Extinction rate of a population with infection, one-way infection and pair reproduction

Each site of an infinite chain is empty (0) or holds a particle (1). Strings of adjacent sites change as follows:
1 → 0 at rate 1
10 → 11 and 01 → 11 at rate 0.25 each
10 → 11 at rate 0.5
110 → 111 and 011 → 111 at rate 0.25 each
Bound the gap α above the empty state: the supremum of the rates at which the mean particle number decays exponentially from every finite start.

Bounds are rounded outwards (lower ones down, upper ones up). The percentage width comes from the printed bounds.

Let [w] count the occurrences of a pattern w, with * for any site, and let a prime denote the expected rate of change. Empty sites can be eliminated, as in [10] = [1] − [11]. Then
[1]′ = −0.5[11] − 0.5[111]
[11]′ = [1] − 2.5[11] + [1*1] − 1.5[111] + 0.25[1*11] + 0.25[11*1] − 0.5[1111]
[1*1]′ = 1.5[11] − 2[1*1] − 1.5[111] + [1**1] − 0.25[1*11] − 0.75[11*1] + 0.25[1**11] − 0.25[1*111] + 0.25[11**1] − 0.25[111*1]
[111]′ = 1.5[11] + [1*1] − 5.5[111] + [1*11] + 0.5[11*1] − 1.5[1111] + 0.5[11*11] − 0.5[11111]

Lower bounds. These equations need not close. It is enough to find a combination F, at least a multiple of the particle number, with F′ ≤ −γF in every finite configuration; then α ≥ γ.
- F = [1] has F′ = −0.5[11] − 0.5[111]. On the configurations 1, 11, 101, 111, 1001, 1011, 1101, 1111, −F′/F is 0, 0.25, 0, 0.50, 0, 0.17, 0.17, 0.63. In general −F′ = 0.5[11] + 0.5[111] ≥ 0, which does not show decay.
- F = 4[1] − [11] = 3[1] + [01] has F′ = −[1] + 0.5[11] − [1*1] − 0.5[111] − 0.25[1*11] − 0.25[11*1] + 0.5[1111]. On the configurations 1, 11, 101, 111, 1001, 1011, 1101, 1111, −F′/F is 0.25, 0.21, 0.38, 0.35, 0.25, 0.34, 0.34, 0.42. In general −F′ − 0.21F = 0.015[1] + 1.145[101] + 1.355[111] + 0.145[0010] + 0.105[1011] + 0.25[1101] ≥ 0, so α ≥ 0.21.
- F = 20[1] − 6[11] − 3[1*1] + [111] = 12[1] + 5[01] + 3[001] + 2[011] has F′ = −6[1] + 2[11] + [1*1] − 2[111] − 3[1**1] + 0.25[1*11] + 1.25[11*1] + 1.5[1111] − 0.75[1**11] + 0.75[1*111] − 0.75[11**1] + 0.5[11*11] + 0.75[111*1] − 0.5[11111]. On the configurations 1, 11, 101, 111, 1001, 1011, 1101, 1111, −F′/F is 0.30, 0.29, 0.30, 0.33, 0.38, 0.35, 0.33, 0.34. In general −F′ − 0.29F = 0.07[1] + 1.45[111] + 3.13[1001] + 2.75[1011] + 1.62[1101] + 0.13[01000] + 0.75[10011] + 0.62[11001] + [11011] ≥ 0, so α ≥ 0.29.

Upper bounds. Ending the process once its particles span more than 3 sites only speeds the decay. The shapes 1, 11, 101, 111 then have the generator G = [[−2,1,0,0], [2,−3.5,0,1.5], [2,0,−4,1], [0,2,1,−4.5]]. The vector f = (18, 22, 16, 16) has −Gf = (14, 17, 12, 12) ≤ 0.778f, so α ≤ 0.778. Widths 2, 4, 6, 9, 12 with f optimized give 1.15, 0.582, 0.420, 0.351, 0.3336 (the last in 4 s).

An F with F′ ≥ −γF likewise gives α ≤ γ. Linear programs over the patterns up to each length, verified in integers, give:
length | α ≥ | α ≤ | seconds
1 | none | 1.00 | 0.2
2 | 0.219 | 0.586 | 0.2
3 | 0.311 | 0.449 | 0.2
4 | 0.322 | 0.394 | 0.3
5 | 0.3262 | 0.366 | 0.3
6 | 0.3273 | 0.351 | 0.7
8 | 0.3278 | 0.3363 | 11

So 0.3278 ≤ α ≤ 0.3336, a width of 1.7% of the upper bound. Of the lengths tried, 2 is the first to prove exponential extinction.